Four protons and six neutrons in the 0f7/2 shell with a repulsion in J = 6 pairs alone: bounds on the lowest T = 1 level

Four protons and six neutrons occupy one j = 7/2 orbit, a finite basis of 16 states. In MeV,
H = n₆,
where n_J counts the pairs of angular momentum J = 0, …, 7 (isospin 1 for even J, 0 for odd). The lowest level thus has as few J = 6 pairs as its quantum numbers permit. Bound E, the lowest of the 124 levels with isospin T = 1 and any total spin I.

Bounds are rounded outwards (lower ones down, upper ones up). Gaps and percentages come from the printed numbers.

⟨H⟩ depends only on the mean n_J ≥ 0, so minimizing it under any conditions that every state obeys bounds E from below. There are 10·9/2 = 45 pairs, so E ≥ 45·0 = 0. Written as a sum over pairs, T² fixes Y = n₀ + n₂ + n₄ + n₆ at T(T + 1)/2 + 3·10·8/8 = 31. These sum rules still give 0.00, at n₀ = 31 and n₁ = 14.

The square of the rank-k multipole operator (k = 1, …, 7) can't be negative. Recoupled into pairs, it is G_k = 10 + 2 Σ R_k(J) n_J ≥ 0, with R_k(J) = −8(−1)^J{7/2 7/2 J; 7/2 7/2 k} (a 6j symbol). The isovector one (k ≥ 1) is G′_k = 30 + 2 (Σ_(J even) − 3 Σ_(J odd)) R_k(J) n_J ≥ 0. The six holes form pairs too. In a channel of w = 2J + 1 (singlet) or 3(2J + 1) (triplet) states, reordering the operators counts h_J = n_J + w(1 − 2·10/16) ≥ 0 of them, so n₀ ≥ 3/4, n₁ ≥ 3/4, n₂ ≥ 15/4, n₃ ≥ 7/4, n₄ ≥ 27/4, n₅ ≥ 11/4, n₆ ≥ 39/4 and n₇ ≥ 15/4. The SO(5) quasi-spin Casimir gives n₀ = [(10 − v)(12 − v)/4 + t(t + 1) − 2]/8 at seniority v and reduced isospin t. State counting allows (v, t) = (0, 0), (2, 1), (4, 2), (4, 1), (4, 0) and (6, 1), with n₀ = 7/2, 5/2, 2, 3/2, 5/4 and 3/4, so n₀ ≤ 7/2.

Of these 23 inequalities the minimum violates 13. Each step imposes the violated one that raises the bound most. Only the closest runners-up are named, and bounds come from the unrounded minima.
1. Imposing n₆ ≥ 39/4 gives E ≥ 9.75, at n₀ = 85/4, n₁ = 14 and n₆ = 39/4. In its place, n₂ ≥ 15/4 would give no gain, n₃ ≥ 7/4 would give no gain and n₄ ≥ 27/4 would give no gain.
2. Imposing n₂ ≥ 15/4 gains nothing, but moves the minimum to n₀ = 35/2, n₁ = 14, n₂ = 15/4 and n₆ = 39/4.
3. Imposing n₃ ≥ 7/4 gains nothing, but moves the minimum to n₀ = 35/2, n₁ = 49/4, n₂ = 15/4, n₃ = 7/4 and n₆ = 39/4.
4. Imposing n₄ ≥ 27/4 gains nothing, but moves the minimum to n₀ = 43/4, n₁ = 49/4, n₂ = 15/4, n₃ = 7/4, n₄ = 27/4 and n₆ = 39/4.
5. Imposing n₅ ≥ 11/4 gains nothing, but moves the minimum to n₀ = 43/4, n₁ = 19/2, n₂ = 15/4, n₃ = 7/4, n₄ = 27/4, n₅ = 11/4 and n₆ = 39/4.
6. Imposing n₇ ≥ 15/4 gains nothing, but moves the minimum to n₀ = 43/4, n₁ = 23/4, n₂ = 15/4, n₃ = 7/4, n₄ = 27/4, n₅ = 11/4, n₆ = 39/4 and n₇ = 15/4.
7. G₁ = 10 − (126 n₀ + 118 n₁ + 102 n₂ + 78 n₃ + 46 n₄ + 6 n₅ − 42 n₆ − 98 n₇)/63 is −23.4 there. Imposing G₁ ≥ 0 gains nothing, but moves the minimum to n₀ = 2/5, n₂ = 15/4, n₃ = 7/4, n₄ = 171/10, n₅ = 17/2, n₆ = 39/4 and n₇ = 15/4.
8. Imposing n₀ ≥ 3/4 gains nothing, but moves the minimum to n₀ = 3/4, n₂ = 15/4, n₃ = 7/4, n₄ = 67/4, n₅ = 107/13, n₆ = 39/4 and n₇ = 209/52.
9. Imposing n₁ ≥ 3/4 gains nothing, but moves the minimum to n₀ = 3/4, n₁ = 3/4, n₂ = 15/4, n₃ = 7/4, n₄ = 67/4, n₅ = 347/52, n₆ = 39/4 and n₇ = 251/52.
10. G₂ = 10 + (210 n₀ + 170 n₁ + 98 n₂ + 10 n₃ − 70 n₄ − 110 n₅ − 70 n₆ + 98 n₇)/105 is −3.77 there. Imposing G₂ ≥ 0 gains nothing, but moves the minimum to n₀ = 3/4, n₁ = 3/4, n₂ ≈ 5.16, n₃ = 7/4, n₄ ≈ 15.34, n₅ ≈ 5.91, n₆ = 39/4 and n₇ ≈ 5.59.
Now all 23 hold, and n₂ ≥ 15/4, n₄ ≥ 27/4, n₅ ≥ 11/4 and n₇ ≥ 15/4 are no longer tight. The linear program's multipliers give a certificate, in which no term after the first is negative in this sector. Using Σ n_J = 45,
H = 9.75 + h₆ ≥ 9.75.
Leaving out one group at a time, the linear program falls to 8.70 without the hole pairs, and can spare seniority, the G′_k, the even-rank G_k or the odd-rank G_k.

Trial states in this sector bound E from above. The one of seniority 0, with n_J ≈ 3.50, 1.17, 5.09, 2.72, 9.17, 4.28, 13.24, 5.83, gives E ≤ 13.25. The best T = 1 vector in 166 determinants (30 ms), with n_J ≈ 0.77, 0.90, 5.61, 2.98, 13.34, 4.32, 11.28, 5.80, gives E ≤ 11.29. The best vector's excess of 1.54 MeV over 9.75 comes from the certificate's terms (multiplier times value in the unrounded state), led by 1·1.53 for h₆ (99%). The other 1% is rounding.

For O of the form a†a†a† (T1) or a†a†a (T2), the three-body terms of O†O + OO† ≥ 0 cancel, which leaves 37 matrix conditions on the n_J, of size ≤ 8. Another minimum of the linear program violates six, above all T2 at rank 11/2 and isospin 1/2. With all 37, a minimum (uncertified) has n_J ≈ 0.75, 0.78, 5.73, 2.97, 14.07, 4.06, 10.44, 6.19.
conditions | E ≥ | gap | time
sum rules | 0.00 | 364% | <1 ms
linear program | 9.75 | 50% | 4 ms
+ T1 | 9.75 | 50% | 30 ms
+ T2 | 10.44 | 27% | 80 ms
Gaps to the upper bound are shares of the 3.10 MeV of binding below 14.39, the mean energy of all T = 1 states. So 10.44 ≤ E ≤ 11.29 MeV, with the lower bound from the T2 row, whose own certificate isn't printed.

With four protons, other numbers of neutrons and the least isospin that each allows, the two lower bounds and the upper one are:
neutrons | levels | linear program | + T1, T2 | E ≤
4 | 134 | 2.12 | 3.64 | 3.89
5 | 180 | 5.22 | 6.61 | 7.07
6 | 124 | 9.75 | 10.44 | 11.29
7 | 45 | 14.62 | 14.97 | 15.96
8 | 8 | 20.09 | 20.36 | 20.69
The second difference E(5) + E(7) − 2E(6) is therefore between −1.00 and 2.15 MeV. Its sign is left open.